¹²⁹Sn in the d5/2–g7/2–s1/2–d3/2–h11/2 shell model with pairing and quadrupole forces

¹²⁹Sn is modelled as 29 neutrons outside an inert ¹⁰⁰Sn core, in the finite basis of the orbits 1d5/2, 0g7/2, 2s1/2, 1d3/2 and 0h11/2 at ε = 0, 0.2, 2.4, 2.6 and 3 MeV. They interact only through pairing of time-reversed states, with G = 0.12 MeV (so that a J = 0 pair in one orbit gains (j + ½)G), and the force −0.04 MeV·(r₁r₂/b²)² P₂(cos θ₁₂) between distinct nucleons, for oscillator orbitals of length b. Bound the ground-state energy E, the lowest of 448 levels.

Bounds are rounded outwards (lower ones down, upper ones up). Gaps come from the printed numbers.

Some diagonal elements of the interaction V, in MeV:
s1/2–s1/2, J = 0: −0.12
s1/2–d3/2, J = 1, 2: 0.22, 0.04
s1/2–h11/2, J = 5, 6: 0, 0
d3/2–d3/2, J = 0, 2: −0.48, 0.15
d3/2–h11/2, J = 4…7: −0.18, 0.10, 0.17, −0.11
h11/2–h11/2, J = 0, 2, 4, 6, 8, 10: −1.13, −0.31, −0.11, 0.11, 0.21, 0.02
Between J = 0 pairs in d5/2, g7/2, s1/2, d3/2, h11/2, V ≈ [−0.64, −0.44, −0.60, −0.38, −0.51; −0.44, −0.77, −0.24, −0.60, −0.59; −0.60, −0.24, −0.12, −0.49, −0.29; −0.38, −0.60, −0.49, −0.48, −0.42; −0.51, −0.59, −0.29, −0.42, −1.13].

Average over all determinants of (d5/2)⁶ (g7/2)⁸ (s1/2)² (d3/2)⁴ (h11/2)⁹. Pair counts times means of the unrounded V are 15·0.0313 for d5/2–d5/2, 48·0.0034 for d5/2–g7/2, 12·0.1120 for d5/2–s1/2, 24·0.0173 for d5/2–d3/2, 28·0.0240 for g7/2–g7/2, 32·0.0463 for g7/2–d3/2, 1·(−0.1200) for s1/2–s1/2, 8·0.1120 for s1/2–d3/2, 6·0.0407 for d3/2–d3/2 and 36·0.0267 for h11/2–h11/2, with a mean of 0 for the other 196 pairs. With Σε = 43.8, this centroid gives E ≤ 50.33.

H is the sum over 406 pairs of V + (ε₁ + ε₂)/28, whose lowest eigenvalues are at least −2.408 (J = 0⁺), −0.542 (J = 2⁺), −0.404 (J = 0⁺), −0.372 (J = 4⁺), −0.348 (J = 1⁺), −0.318 (J = 0⁺), −0.306 (J = 2⁺) and −0.190 (J = 2⁻). So E ≥ 406·(−2.408) ≥ −977.65. By Sasaki's bound one pair state holds at most (29 − 1)/2 = 14 pairs, so filling the multiplets gives E ≥ 14·(−2.408) + 70·(−0.542) + 14·(−0.404) + 126·(−0.372) + 42·(−0.348) + 14·(−0.318) + 70·(−0.306) + 56·(−0.190) ≥ −175.31.

Minimizing ⟨H⟩ over two-body density matrices that obey necessary conditions gives a lower bound. Coupled to good angular momentum, the matrix has 160 entries. D, Q and G require ⟨O†O⟩ ≥ 0 for O = aa, a†a† and a†a, and T1 and T2 require ⟨O†O + OO†⟩ ≥ 0 for a†a†a† and a†a†a, in blocks labelled by the rank and parity of O. Where a row's optimum clearly violates a block not yet imposed, one is named.
conditions | blocks, largest size | E ≥ | gap | violated eigenvalue | time
D | 17, 9 | −977.25 | 56052% | G(1⁺): −36 | 70 ms
DQ | 34, 9 | 44.40 | 224% | G(1⁺): −0.21 | 0.1 s
DG | 37, 14 | 44.29 | 230% | Q(2⁺): −0.28 | 0.3 s
DQG | 54, 14 | 47.43 | 58% | T2(7/2⁻): −0.019 | 0.3 s
+T1 | 81, 37 | 47.43 | 58% | T2(7/2⁻): −0.019 | 2 s
+T2 | 112, 118 | 47.53 | 53% | – | 19 s
From above, Hartree–Fock (0.4 s) gives 49.38 and diagonalization in the better parity sector (245 states, 0.2 s) gives 48.50. So 47.53 ≤ E ≤ 48.50 MeV, with the lower bound from the +T2 row, whose own certificate isn't printed. Gaps to that upper bound are shares of 1.83 MeV, the trial state's gain below the centroid.

In the trial state, the DQG certificate's squares make up its gap of 1.07 MeV (G 86%, Q 14%). Of its 20 G blocks, these matter most. Listed, from unrounded values, are the lowest eigenvalue at the DQ optimum, the MeV lost if the block is dropped, its squares' value in the trial state, and the main transitions in its leading square.
block | eigenvalue | loss | value | transitions
(1⁺) | −0.21 | 0.032 | 0.31 | 39% d5/2→d5/2, 35% g7/2→g7/2, 13% h11/2→h11/2
(4⁻) | −0.16 | 0.017 | 0.23 | 33% h11/2→d5/2, 31% h11/2→g7/2, 21% d3/2→h11/2
(5⁻) | −0.16 | 0.015 | 0.14 | 32% h11/2→g7/2, 32% h11/2→d5/2, 13% s1/2→h11/2
(3⁺) | −0.20 | 0.0097 | 0.14 | 45% h11/2→h11/2, 22% d5/2→d5/2, 18% g7/2→g7/2

The orbits' occupations (uncertified), and the number of pairs in the fullest J = 0 state, with I the total spin:
optimum | d5/2 | g7/2 | s1/2 | d3/2 | h11/2 | pairs | ⟨I²⟩
DQ | 5.86 | 7.84 | 1.58 | 3.19 | 10.52 | 3.71 | −59.9
DQG | 5.95 | 7.94 | 1.54 | 3.10 | 10.47 | 2.02 | 0.0
+T1 | 5.95 | 7.94 | 1.54 | 3.10 | 10.47 | 2.02 | 0.0
+T2 | 5.95 | 7.94 | 1.58 | 3.14 | 10.39 | 2.01 | 0.04
Hartree–Fock | 5.99 | 7.99 | 1.37 | 2.65 | 11.00 | 1.00 | 39.9
diagonalization | 5.97 | 7.97 | 1.79 | 2.85 | 10.42 | 1.64 | 3.8
The +T2 optimum is still no state, as an odd number of nucleons has ⟨I²⟩ ≥ 3/4.

The lowest level of each of these spins, with the same H, has these two lower bounds and upper bound:
I | DQG | +T2 | E ≤
1/2 | 47.44 | 47.53 | 48.51
3/2 | 47.46 | 47.56 | 48.50
5/2 | 47.50 | 47.60 | 49.53
7/2 | 47.55 | 47.68 | 49.51
9/2 | 47.63 | 47.78 | 49.79
11/2 | 47.72 | 47.91 | 48.51
13/2 | 47.85 | 48.08 | 49.93
These figures can't order I = 1/2, 5/2, 7/2, 9/2, 11/2 or 13/2 against I = 3/2.